Building the Kantorovich potential of five electrons on 13 sites of a triangular lattice

A finite lattice model has five electrons, at most one per site. Along two unit vectors at 60°, the sites are A (1,0), B (2,0), C (4,0), D (5,0), E (0,1), F (1,1), G (4,1), H (1,2), J (2,2), K (3,2), L (0,3), M (1,3), P (2,3):

   A B   C D
  E F     G
     H J K
    L M P

The Coulomb pair energy 60/r is rounded to w = 60, 35, 30, 23, 20, 17, 17, 15, 14, 13 at squared distances r² = 1, 3, 4, 7, 9, 12, 13, 16, 19, 21. The mean occupations are ρ = A 0.3, B 0.2, C 0.2, D 0.2, E 0.3, F 0.4, G 0.2, H 0.7, J 0.4, K 0.2, L 0.9, M 0.7, P 0.3. A plan is a mixture of configurations (lists of occupied sites) with these means, and V is the least mean repulsion of any plan. No quantum state with these occupations has less.

The pair energies are
   B  C  D  E  F  G  H  J  K  L  M  P
A 60 20 15 60 60 17 30 23 17 23 20 17
B    30 20 35 60 23 35 30 23 23 23 20
C       60 17 23 60 23 30 35 17 20 23
D          13 17 60 17 23 30 14 17 20
E             60 15 35 23 17 30 23 17
F                20 60 35 23 35 30 23
G                   23 35 60 17 23 30
H                      60 30 60 60 35
J                         60 35 60 60
K                            23 35 60
L                               60 30
M                                  60

Given any potential u on the sites, call a configuration's repulsion minus its sum of u its net energy. If c is the lowest of the 1287 net energies, averaging gives V ≥ c + Σ u_i ρ_i. Start from the Hartree potential Σ_{j≠i} w_ij ρ_j, rounded: u = A 138, B 151, C 122, D 101, E 143, F 180, G 129, H 200, J 197, K 157, L 156, M 187, P 168. The lowest is BEGHP, with c = 268 − 151 − 143 − 129 − 200 − 168 = −523, so V ≥ −523 + 828.8 = 305.8.

If every lowest configuration has at most k electrons in a set S, but ρ(S) > k, raising u on S by δ gains δ(ρ(S) − k), until a fuller configuration ties. Each step scans many sets for an S with a large gain. It lists the configurations that are lowest, then one that ties with them soonest and its present net energy.
1. S = FHL has ρ = 2 but gets 1 from BEGHP. CFJLP has 2 there, at 311 − 122 − 180 − 197 − 156 − 168 = −512, so δ = 11. Now u = (138, 151, 122, 101, 143, 191, 129, 211, 197, 157, 167, 187, 168), c = −534, V ≥ 316.8.
2. S = HJLM has ρ = 2.7 but gets at most 2 from BEGHP, CFJLP. FGJLM has 3 there, at 350 − 191 − 129 − 197 − 167 − 187 = −521, so δ = 13. Now u = (138, 151, 122, 101, 143, 191, 129, 224, 210, 157, 180, 200, 168), c = −560, V ≥ 325.9.
3. S = DHLM has ρ = 2.5 but gets at most 2 from CFJLP, FGJLM. DFJLM has 3 there, at 326 − 101 − 191 − 210 − 180 − 200 = −556, so δ = 4. Now u = (138, 151, 122, 105, 143, 191, 129, 228, 210, 157, 184, 204, 168), c = −568, V ≥ 327.9.
4. S = ACDEHLMP has ρ = 3.6 but gets at most 3 from DFJLM, FGJLM. ACHLP has 5 there, at 278 − 138 − 122 − 228 − 184 − 168 = −562, so δ = 6/2 = 3. Now u = (141, 151, 125, 108, 146, 191, 129, 231, 210, 157, 187, 207, 171), c = −577, V ≥ 329.7.
5. S = HLM has ρ = 2.3 but gets 2 from ACHLP, ADHJL, ADHLP, AGHLP, DFHLP, DFJLM. AHKLM has 3 there, at 358 − 141 − 231 − 157 − 187 − 207 = −565, so δ = 12. Now u = (141, 151, 125, 108, 146, 191, 129, 243, 210, 157, 199, 219, 171), c = −601, V ≥ 333.3.
6. S = ABEFHJLMP has ρ = 4.2 but gets 4 from ACHLP, ADHJL, ADHLP, AGHLP, AHKLM, DFHLP, DFJLM. AHJLP has 5 there, at 373 − 141 − 243 − 210 − 199 − 171 = −591, so δ = 10. Now u = (151, 161, 125, 108, 156, 201, 129, 253, 220, 157, 209, 229, 181), c = −641, V ≥ 335.3.
7. S = CEGHJLM has ρ = 3.4 but gets at most 3 from ACHLP, ADHJL, ADHLP, AGHLP, AHJLP, AHKLM, DFHLP, DFJLM. AGHJL has 4 there, at 323 − 151 − 129 − 253 − 220 − 209 = −639, so δ = 2. Now u = (151, 161, 127, 108, 158, 201, 131, 255, 222, 157, 211, 231, 181), c = −647, V ≥ 336.1.
8. S = EFH has ρ = 1.4 but gets 1 from ACHLP, ADHJL, AGHJL, AGHLP, AHJLP, AHKLM, CFJLM, DFJLM. BEHKM has 2 there, at 316 − 161 − 158 − 255 − 157 − 231 = −646, so δ = 1. Now u = (151, 161, 127, 108, 159, 202, 131, 256, 222, 157, 211, 231, 181), c = −648, V ≥ 336.5.
9. S = CDEGHLM has ρ = 3.2 but gets at most 3 from ACHLP, ADHJL, AGHJL, AGHLP, AHJLP, AHKLM, BEHKM, BEHLP, CFHLP, CFJLM, DFJLM, FGHLP. AGHLM has 4 there, at 333 − 151 − 131 − 256 − 211 − 231 = −647, so δ = 1. Now u = (151, 161, 128, 109, 160, 202, 132, 257, 222, 157, 212, 232, 181), c = −651, V ≥ 336.7.
10. S = HJMP has ρ = 2.1 but gets 2 from ACHLP, ADHJL, AGHJL, AGHLM, AGHLP, AHKLM, BEHKM, BEHLP, CEHLP, CFHLP, CFJLM, DFJLM, FGHLP. AHJLP has 3 there, at 373 − 151 − 257 − 222 − 212 − 181 = −650, so δ = 1. Now u = (151, 161, 128, 109, 160, 202, 132, 258, 223, 157, 212, 233, 182), c = −653, V ≥ 336.8.

No set is short now, yet the lowest configurations still can't be mixed into ρ. Maximizing over all potentials at once, a linear program, gives u = (157, 157, 124, 105, 170, 211, 129, 259, 222, 154, 213, 236, 182), c = −661 and V ≥ 336.9. Its lowest configurations do yield a plan, which attains that bound:
probability | configuration | repulsion | sum of u
0.2 | AHKLM | 30 + 17 + 23 + 20 + 30 + 60 + 60 + 23 + 35 + 60 = 358 | 1019
0.2 | BEHLP | 35 + 35 + 23 + 20 + 35 + 30 + 17 + 60 + 35 + 30 = 320 | 981
0.2 | CFJLM | 23 + 30 + 17 + 20 + 35 + 35 + 30 + 35 + 60 + 60 = 345 | 1006
0.1 | AGHLM | 17 + 30 + 23 + 20 + 23 + 17 + 23 + 60 + 60 + 60 = 333 | 994
0.1 | DEHJM | 13 + 17 + 23 + 17 + 35 + 23 + 23 + 60 + 60 + 60 = 331 | 992
0.1 | DFJLM | 17 + 23 + 14 + 17 + 35 + 35 + 30 + 35 + 60 + 60 = 326 | 987
0.1 | FGHLP | 20 + 60 + 35 + 23 + 23 + 17 + 30 + 60 + 35 + 30 = 333 | 994
Hence V = 0.2·358 + 0.2·320 + 0.2·345 + 0.1·333 + 0.1·331 + 0.1·326 + 0.1·333 = 336.9, which is 76.9 below the mean field, Σ_{i<j} w_ij ρ_i ρ_j = 413.8. Relative to that 76.9, the gap was 40% initially, 14% after step 2, 4.7% after step 5, 0.52% after step 8 and 0.13% after step 10.

Other starting points would have given:
trial potential | u, rounded | lowest | V ≥ | gap
zero | 0, 0, 0, 0, 0, 0, 0, 0, 0, 0, 0, 0, 0 | BDELP | 222 | 149%
the Fermi–Amaldi potential, 4/5 of Σ_{j≠i} w_ij ρ_j | 110, 121, 97, 81, 115, 144, 103, 160, 158, 126, 125, 149, 134 | BEGHP | 297.9 | 51%
the potential of ρ less the one unit of charge nearest the site (its own first) | 96, 106, 85, 66, 101, 144, 86, 182, 161, 109, 150, 169, 126 | CFJLM, DFJLM | 326 | 14%